Ground state of 6 logarithmic charges on the real line beside 1 fixed charge

6 classical unit charges move on the real line, with the pair energy −ln|x − x′|. Each also has the energy U(x) = x²/2 − 2x − (1/2) ln|x|, from a displaced harmonic trap and a charge 1/2 fixed at 0. Find the lowest energy E₀, and how many charges lie on each side of 0.

Bounds, including the cost of any other n, are rounded outwards (lower ones down, upper ones up). Gaps come from the printed bounds.

With the order fixed, and the number n of charges left of 0, every term is convex, so the energy lies above its tangent plane and a stationary point is that sector's minimum. Following Stieltjes, let y = Π(x − x_i). The force on x_i from the other mobile charges is y″/(2y′), and must equal U′ = x − 2 − (1/2)/x. So xy″ + (−2x² + 4x + 1)y′ vanishes at all 6 zeros of y, and is a multiple of y. The leading power fixes the factor as −12x + λ, with λ still free.

Moving −12xy to the left leaves a tridiagonal eigenvalue problem for λ:
1 ↦ 12x
x ↦ 10x² + 4x + 1
x² ↦ 8x³ + 8x² + 4x
x³ ↦ 6x⁴ + 12x³ + 9x²
x⁴ ↦ 4x⁵ + 16x⁴ + 16x³
x⁵ ↦ 2x⁶ + 20x⁵ + 25x⁴
x⁶ ↦ 24x⁶ + 36x⁵
The leading minors of λ minus this matrix, by the three-term recursion, are
λ
λ² − 4λ − 12
λ³ − 12λ² − 20λ + 96
λ⁴ − 24λ³ + 52λ² + 624λ − 288
λ⁵ − 40λ⁴ + 340λ³ + 944λ² − 8352λ − 4608
λ⁶ − 60λ⁵ + 1040λ⁴ − 3456λ³ − 32432λ² + 100032λ + 120960
λ⁷ − 84λ⁶ + 2408λ⁵ − 25536λ⁴ + 26032λ³ + 810432λ² − 1678464λ − 2571264

The last has 7 real roots. Each gives a y with a different n, as isolating its zeros in interval arithmetic shows, so every sector is covered. Σx and E use the unrounded zeros.
λ | Σx | zeros | n | E, at least
−4.843 | 14.421 | 0.384, 1.152, 1.943, 2.751, 3.606, 4.585 | 0 | −14.9621
−1.044 | 12.522 | −0.631, 0.865, 1.74, 2.593, 3.477, 4.478 | 1 | −15.398241
3.555 | 10.222 | −0.984, −0.238, 1.428, 2.372, 3.305, 4.34 | 2 | −13.9028
9.694 | 7.153 | −1.308, −0.576, −0.121, 1.991, 3.035, 4.132 | 3 | −10.0097
16.998 | 3.501 | −1.602, −0.885, −0.38, −0.075, 2.608, 3.835 | 4 | −3.2761
25.265 | −0.632 | −1.87, −1.166, −0.646, −0.272, −0.053, 3.374 | 5 | 6.6535
34.374 | −5.187 | −2.119, −1.426, −0.901, −0.496, −0.206, −0.04 | 6 | 20.1705
Each sector attains its E, so −15.398241 ≤ E₀ ≤ −15.398240, with n = 1. Any other n costs at least 0.43 more. For n = 1, y ≈ x⁶ − 12.52x⁵ + 56.88x⁴ − 109.4x³ + 64.60x² + 40.03x − 38.36.

Cluster bounds, for comparison. Averaging over all subsets of m charges, E is 30/(m(m − 1)) times the mean energy of a subset in the weaker field tU, with t = (m − 1)/5. The same equation gives a subset's minimum. The last column is the gap per pair, relative to the unit coupling.
m | t | best positions | minimum | factor | lower bound | gap
2 | 1/5 | 0.876, 3.826 | −1.54298 | 15 | −23.145 | 52%
3 | 2/5 | 0.626, 2.329, 4.177 | −3.82796 | 5 | −19.140 | 25%
4 | 3/5 | −0.572, 1.393, 2.756, 4.208 | −6.89785 | 5/2 | −17.245 | 12%
5 | 4/5 | −0.607, 1.069, 2.131, 3.191, 4.367 | −10.79603 | 3/2 | −16.195 | 5.3%